Two-electron density-matrix bounds for thiozone (S₃), (18e, 12o)

The model geometry is C2v, with these bond lengths in Å: S1–S2, S2–S3 1.93. Angle: S1–S2–S3 118°. H is the Coulomb Hamiltonian of 18 electrons in the 12 natural orbitals of a ¹A₁ CASSCF/cc-pVDZ solution, with 15 inner orbitals (7 a₁, 1 a₂, 2 b₁, 5 b₂) kept full. This finite model is defined by its integrals in double precision, and its lower bounds say nothing about the continuum.

Orbitals (C2v labels; main atomic weights):
1 (a₁): mainly s; S1/S3 3s 68%, S2 3s 31%
2 (b₂): mainly s; S1/S3 3s 88%, S2 3p 10%
3 (a₁): in-plane π(S–S); S1/S3 3p 39%, S2 3s 26%, S2 3p 19%
4 (b₂): in-plane π(S–S); S1/S3 3p 86%, S2 3p 12%
5 (a₁): nonbonding; S1/S3 3p 59%, S2 3s 28%
6 (a₁): σ(S–S); S2 3p 53%, S1/S3 3p 44%
7 (b₁): π(S–S); S2 3p 65%, S1/S3 3p 34%
8 (b₂): σ(S–S); S1/S3 3p 67%, S2 3p 29%
9 (a₂): nonbonding π; S1/S3 3p 99%
10 (b₁): π*(S–S); S1/S3 3p 65%, S2 3p 34%
11 (a₁): σ*(S–S); S 3p 77%, S2 3s 14%
12 (b₂): σ*(S–S); S2 3p 47%, S1/S3 3p 42%

The determinant Φ with occupations |222222222000⟩ lies at −1192.5330 hartree. E is H's lowest singlet eigenvalue, in millihartree (mEh) from there, and −E will be called the correlation energy. How closely does each positivity condition bound E, and what does it forbid?

Energy bounds are rounded outwards (lower ones down, upper ones up). The gaps and percentages that follow come from the printed numbers, and are rounded down where marked ≥.

⟨H⟩ is linear in the one- and two-electron density matrices (the moments), so its minimum under conditions that every state obeys is a lower bound, here certified in interval arithmetic. The minimizing moments are called the optimum. With annihilators a, occupations n = a†a and their total N, ⟨B†B⟩ ≥ 0 for any linear combination B of monomials aa (D), a†a† (Q) or a†a (G). For aaa (T1) or a†aa (T2), the three-electron terms cancel in ⟨B†B + BB†⟩ ≥ 0. The moments are spin-invariant, and obey the sum rules ⟨X(N − 18)⟩ = ⟨XS_z⟩ = 0 for X = 1 or a†a. So the 18 electrons form 45 singlet and 108 triplet pairs, and the 6 holes 6 and 9. The 1,515 distinct moments fill blocks of these sizes.
operators | A₁ | A₂ | B₁ | B₂
D, Q, spin 0 | 29 | 13 | 14 | 22
D, Q, spin 1 | 17 | 13 | 14 | 22
G, spin 0 | 46 | 26 | 28 | 44
G, spin 1 | 46 | 26 | 28 | 44
T1, spin 1/2 | 161 | 125 | 126 | 160
T1, spin 3/2 | 53 | 57 | 52 | 58
T2, spin 1/2 | 488 | 376 | 380 | 484
T2, spin 3/2 | 214 | 182 | 178 | 218

H couples Φ by V = 106 mEh to a function with occupations |222222220200⟩ that lies Δ = 273 above it, so those two alone reach about Δ/2 − √(V² + Δ²/4) = −36. Full CI (4,067 ¹A₁ functions) gives a state Ψ with the leading weights |222222222000⟩ 0.869, |222222220200⟩ 0.055, |222222211110⟩ 0.013, |222221221101⟩ 0.0073, |222222022200⟩ 0.0057, |222222112101⟩ 0.0045 and occupations 1.998, 1.998, 1.996, 1.990, 1.987, 1.970, 1.969, 1.963, 1.854, 0.181, 0.052, 0.043. Ψ proves E ≤ −113.152 and is numerically exact, so a lower bound's gap to that is its own slack. Among cheaper upper bounds, CISD (117 functions) gives −99.6, CISDT (618 functions) gives −107.3 and CISDTQ (1,954 functions) gives −112.56.

In the ladder, Pauli caps each spin orbital at one electron. An eigenvalue is the least value of a condition's mean square over B with coefficients of norm 1, and the last column has those below −10⁻⁵ of the next two conditions, at each optimum.
conditions | E ≥ | gap | gap over −E | seconds | eigenvalues
D | −25371 | 25257.848 | 22322% | 1.6 | Q −7.7, G −70
D+Pauli | −16995 | 16881.848 | 14920% | 1.5 | Q −1.0, G −15
DQ | −591 | 477.848 | 422% | 1.9 | G −1.4, T1 −0.33
DG | −201.9 | 88.748 | 78% | 2.2 | Q −0.24, T1 −0.20
DQG | −127.59 | 14.438 | 13% | 2.4 | T1 −0.0042, T2 −0.010
DQG+T1 | −126.86 | 13.708 | 12% | 6.7 | T2 −0.0076
DQG+T2 | −114.206 | 1.054 | 0.93% | 64 | –
DQG+T1+T2 | −114.206 | 1.054 | 0.93% | 69 | –

D alone lets orbital 2 [mainly s] hold 7.54 electrons, and Pauli closes 33% of the D gap.

The D+Pauli optimum violates Q, for example on orbitals 1 [mainly s] and 9 [nonbonding π]. For B = a†₁↑a†₉↑, B†B = (1−n₁↑)(1−n₉↑) = 1 − n₁↑ − n₉↑ + n₁↑n₉↑ has the rounded mean 0.000 in Ψ, but −0.963 in that optimum. In all, Q closes 97% of the D+Pauli gap. Imposing this inequality alone gives E ≥ −16940, or 0.3% of the gain from Q. All of Q on these 2 orbitals gives E ≥ −16933, or 0.4% of that gain.

The DQ optimum violates G, for example on orbitals 11, 12 [σ*(S–S)]. Take B₁ = a†₁₁↑a₁₂↑ and B₂ = a†₁₁↓a₁₂↓.
rounded mean of | Ψ | DQ
B₁†B₁ = (1−n₁₁↑)n₁₂↑ = n₁₂↑ − n₁₁↑n₁₂↑ | 0.019 | −0.026
B₂†B₂ = (1−n₁₁↓)n₁₂↓ = n₁₂↓ − n₁₁↓n₁₂↓ | 0.019 | −0.026
B₁†B₂ = a†₁₂↑a₁₁↑a†₁₁↓a₁₂↓ = −a†₁₁↓a†₁₂↑a₁₂↓a₁₁↑ | 0.002 | −0.068
The last column's −0.026 for B₁ is already impossible, and the cross term makes it worse. For B = B₁ + B₂, ⟨B†B⟩ = −0.026 − 0.026 − 2×0.068 = −0.188, against 0.042 in Ψ. In all, G closes 97% of the DQ gap. Imposing this 2×2 block alone gains next to nothing. All of G on these 2 orbitals gives E ≥ −589, or 0.4% of the gain from G.

The DG optimum violates Q, for example on orbitals 9 [nonbonding π] and 10 [π*(S–S)]. Take B₁ = a†₁₀↑a†₁₀↓ and B₂ = a†₉↑a†₉↓.
rounded mean of | Ψ | DG
B₁†B₁ = (1−n₁₀↑)(1−n₁₀↓) = 1 − n₁₀↑ − n₁₀↓ + n₁₀↑n₁₀↓ | 0.890 | 0.711
B₂†B₂ = (1−n₉↑)(1−n₉↓) = 1 − n₉↑ − n₉↓ + n₉↑n₉↓ | 0.059 | 0.027
B₁†B₂ = a₁₀↓a₁₀↑a†₉↑a†₉↓ = a†₉↑a†₉↓a₁₀↓a₁₀↑ | −0.224 | −0.239
In the last column the cross term's size exceeds the Cauchy–Schwarz limit √(0.711×0.027) = 0.139. For B = B₁ + 3B₂, ⟨B†B⟩ = 0.711 + 9×0.027 − 6×0.239 = −0.480, against 0.077 in Ψ. In all, Q closes 84% of the DG gap. Imposing this 2×2 block alone gives E ≥ −201.3, or 0.8% of the gain from Q. All of Q on these 2 orbitals gives E ≥ −200.7, or 1.6% of that gain.

The DQG optimum violates T1, for example on orbitals 4 [in-plane π(S–S)], 5 [nonbonding], 6, 8 [σ(S–S)] and 12 [σ*(S–S)]. Take B₁ = a₁₂↑a₅↑a₄↑, B₂ = a₁₂↑a₈↑a₅↑, B₃ = a₁₂↑a₆↑a₄↑ and B₄ = a₁₂↑a₈↑a₆↑ (braces are anticommutators).
rounded mean of | Ψ | DQG
{B₁†, B₁} = n₄↑n₅↑n₁₂↑ + (1−n₄↑)(1−n₅↑)(1−n₁₂↑) = 1 − n₄↑ − n₅↑ − n₁₂↑ + n₄↑n₅↑ + n₄↑n₁₂↑ + n₅↑n₁₂↑ | 0.01524 | 0.01431
{B₂†, B₂} = n₅↑n₈↑n₁₂↑ + (1−n₅↑)(1−n₈↑)(1−n₁₂↑) | 0.01284 | 0.01124
{B₃†, B₃} = n₄↑n₆↑n₁₂↑ + (1−n₄↑)(1−n₆↑)(1−n₁₂↑) | 0.00982 | 0.01121
{B₄†, B₄} = n₆↑n₈↑n₁₂↑ + (1−n₆↑)(1−n₈↑)(1−n₁₂↑) | 0.00680 | 0.00398
{B₁†, B₂} = −[n₅↑n₁₂↑ − (1−n₅↑)(1−n₁₂↑)]a†₄↑a₈↑ = (1 − n₅↑ − n₁₂↑)a†₄↑a₈↑ | −0.00331 | −0.00416
{B₁†, B₃} = [n₄↑n₁₂↑ − (1−n₄↑)(1−n₁₂↑)]a†₅↑a₆↑ = −(1 − n₄↑ − n₁₂↑)a†₅↑a₆↑ | 0.00358 | 0.00547
{B₁†, B₄} = [n₁₂↑ + (1−n₁₂↑)]a†₄↑a†₅↑a₈↑a₆↑ = a†₄↑a†₅↑a₈↑a₆↑ | −0.00004 | −0.00040
{B₂†, B₃} = [n₁₂↑ + (1−n₁₂↑)]a†₅↑a†₈↑a₆↑a₄↑ = a†₅↑a†₈↑a₆↑a₄↑ | 0.00053 | −0.00116
{B₂†, B₄} = [n₈↑n₁₂↑ − (1−n₈↑)(1−n₁₂↑)]a†₅↑a₆↑ = −(1 − n₈↑ − n₁₂↑)a†₅↑a₆↑ | 0.00305 | 0.00455
{B₃†, B₄} = −[n₆↑n₁₂↑ − (1−n₆↑)(1−n₁₂↑)]a†₄↑a₈↑ = (1 − n₆↑ − n₁₂↑)a†₄↑a₈↑ | −0.00378 | −0.00491
For B = B₁ + 2B₂ − 2B₃ − 4B₄, the last column gives ⟨B†B + BB†⟩ = 0.01431 + 4×0.01124 + 4×0.01121 + 16×0.00398 − 4×0.00416 − 4×0.00547 + 8×0.00040 + 8×0.00116 − 16×0.00455 − 16×0.00491 = −0.00961, against 0.07392 in Ψ. In all, T1 closes 5.1% of the DQG gap. Imposing this 4×4 block alone gains next to nothing. All of T1 on these 5 orbitals gains next to nothing.

The DQG optimum violates T2, for example on orbitals 6, 8 [σ(S–S)] and 11, 12 [σ*(S–S)]. Take B₁ = a†₁₁↓a₁₂↑a₆↑, B₂ = a†₁₂↓a₁₂↑a₈↑ and B₃ = a†₁₁↓a₁₁↑a₈↑.
rounded mean of | Ψ | DQG
{B₁†, B₁} = n₆↑(1−n₁₁↓)n₁₂↑ + (1−n₆↑)n₁₁↓(1−n₁₂↑) = n₁₁↓ − n₆↑n₁₁↓ + n₆↑n₁₂↑ − n₁₁↓n₁₂↑ | 0.0133 | 0.0107
{B₂†, B₂} = n₈↑n₁₂↑(1−n₁₂↓) + (1−n₈↑)(1−n₁₂↑)n₁₂↓ | 0.0119 | 0.0083
{B₃†, B₃} = n₈↑n₁₁↑(1−n₁₁↓) + (1−n₈↑)(1−n₁₁↑)n₁₁↓ | 0.0087 | 0.0031
{B₁†, B₂} = −[n₁₂↑ + (1−n₁₂↑)]a†₆↑a†₁₂↓a₁₁↓a₈↑ = −a†₆↑a†₁₂↓a₁₁↓a₈↑ | 0.0029 | 0.0038
{B₁†, B₃} = [(1−n₁₁↓) + n₁₁↓]a†₆↑a†₁₂↑a₁₁↑a₈↑ = a†₆↑a†₁₂↑a₁₁↑a₈↑ | −0.0053 | −0.0062
{B₂†, B₃} = [n₈↑ + (1−n₈↑)]a†₁₁↓a†₁₂↑a₁₂↓a₁₁↑ = a†₁₁↓a†₁₂↑a₁₂↓a₁₁↑ | −0.0020 | 0.0014
For B = B₁ − B₂ + 2B₃, the last column gives ⟨B†B + BB†⟩ = 0.0107 + 0.0083 + 4×0.0031 − 2×0.0038 − 4×0.0062 − 4×0.0014 = −0.0066, against 0.0410 in Ψ. In all, T2 closes 93% of the DQG gap. Imposing this 3×3 block alone gives E ≥ −127.57, or 0.1% of the gain from T2. All of T2 on these 4 orbitals gives E ≥ −127.40, or 1.4% of that gain.

The DQG+T1 optimum violates T2, for example on orbitals 6, 8 [σ(S–S)] and 11, 12 [σ*(S–S)]. Take B₁ = a†₁₁↓a₁₂↑a₆↑ and B₂ = a†₁₁↓a₁₁↑a₈↑.
rounded mean of | Ψ | DQG+T1
{B₁†, B₁} = n₆↑(1−n₁₁↓)n₁₂↑ + (1−n₆↑)n₁₁↓(1−n₁₂↑) = n₁₁↓ − n₆↑n₁₁↓ + n₆↑n₁₂↑ − n₁₁↓n₁₂↑ | 0.0133 | 0.0100
{B₂†, B₂} = n₈↑n₁₁↑(1−n₁₁↓) + (1−n₈↑)(1−n₁₁↑)n₁₁↓ | 0.0087 | 0.0028
{B₁†, B₂} = [(1−n₁₁↓) + n₁₁↓]a†₆↑a†₁₂↑a₁₁↑a₈↑ = a†₆↑a†₁₂↑a₁₁↑a₈↑ | −0.0053 | −0.0060
In the last column the cross term's size exceeds the Cauchy–Schwarz limit √(0.0100×0.0028) = 0.0053. For B = B₁ + 2B₂, ⟨B†B + BB†⟩ = 0.0100 + 4×0.0028 − 4×0.0060 = −0.0028, against 0.0269 in Ψ. In all, T2 closes 92% of the DQG+T1 gap. Imposing this 2×2 block alone gains next to nothing. All of T2 on these 4 orbitals gives E ≥ −126.78, or 0.6% of the gain from T2.

The optima's moments, here and above, are uncertified. In this selection, n with no arrow counts both spins, and S is an orbital's spin.
rounded mean of | Ψ | DQG+T1+T2 | DQG+T1 | DQG | DQ
n₁ | 1.998 | 1.998 | 1.997 | 1.997 | 1.996
n₂ | 1.998 | 1.998 | 1.996 | 1.996 | 1.993
n₃ | 1.996 | 1.996 | 1.992 | 1.993 | 1.959
n₄ | 1.990 | 1.989 | 1.978 | 1.980 | 1.710
n₅ | 1.987 | 1.986 | 1.980 | 1.980 | 1.686
n₆ | 1.970 | 1.969 | 1.960 | 1.960 | 1.753
n₇ | 1.969 | 1.968 | 1.963 | 1.962 | 1.899
n₈ | 1.963 | 1.961 | 1.957 | 1.956 | 1.714
n₉ | 1.854 | 1.851 | 1.841 | 1.839 | 1.595
n₁₀ | 0.181 | 0.185 | 0.226 | 0.227 | 0.717
n₁₁ | 0.052 | 0.054 | 0.059 | 0.059 | 0.512
n₁₂ | 0.043 | 0.044 | 0.051 | 0.051 | 0.468
a†₁₀↑a†₁₀↓a₉↓a₉↑ | −0.224 | −0.224 | −0.236 | −0.237 | −0.326
a†₁₀↑a†₁₀↓a₇↓a₇↑ | −0.073 | −0.073 | −0.081 | −0.080 | −0.077
a†₁₁↑a†₁₁↓a₈↓a₈↑ | −0.049 | −0.051 | −0.059 | −0.057 | −0.191
S₉·S₁₀ | −0.017 | −0.018 | −0.014 | −0.012 | 0.000
S₈·S₁₁ | −0.013 | −0.013 | −0.015 | −0.015 | −0.019

So −114.206 ≤ E ≤ −113.152. CISD provably holds at least 99.6/127.59 ≥ 78.0% of the correlation energy by DQG, and 99.6/114.206 ≥ 87.2% by DQG+T1+T2.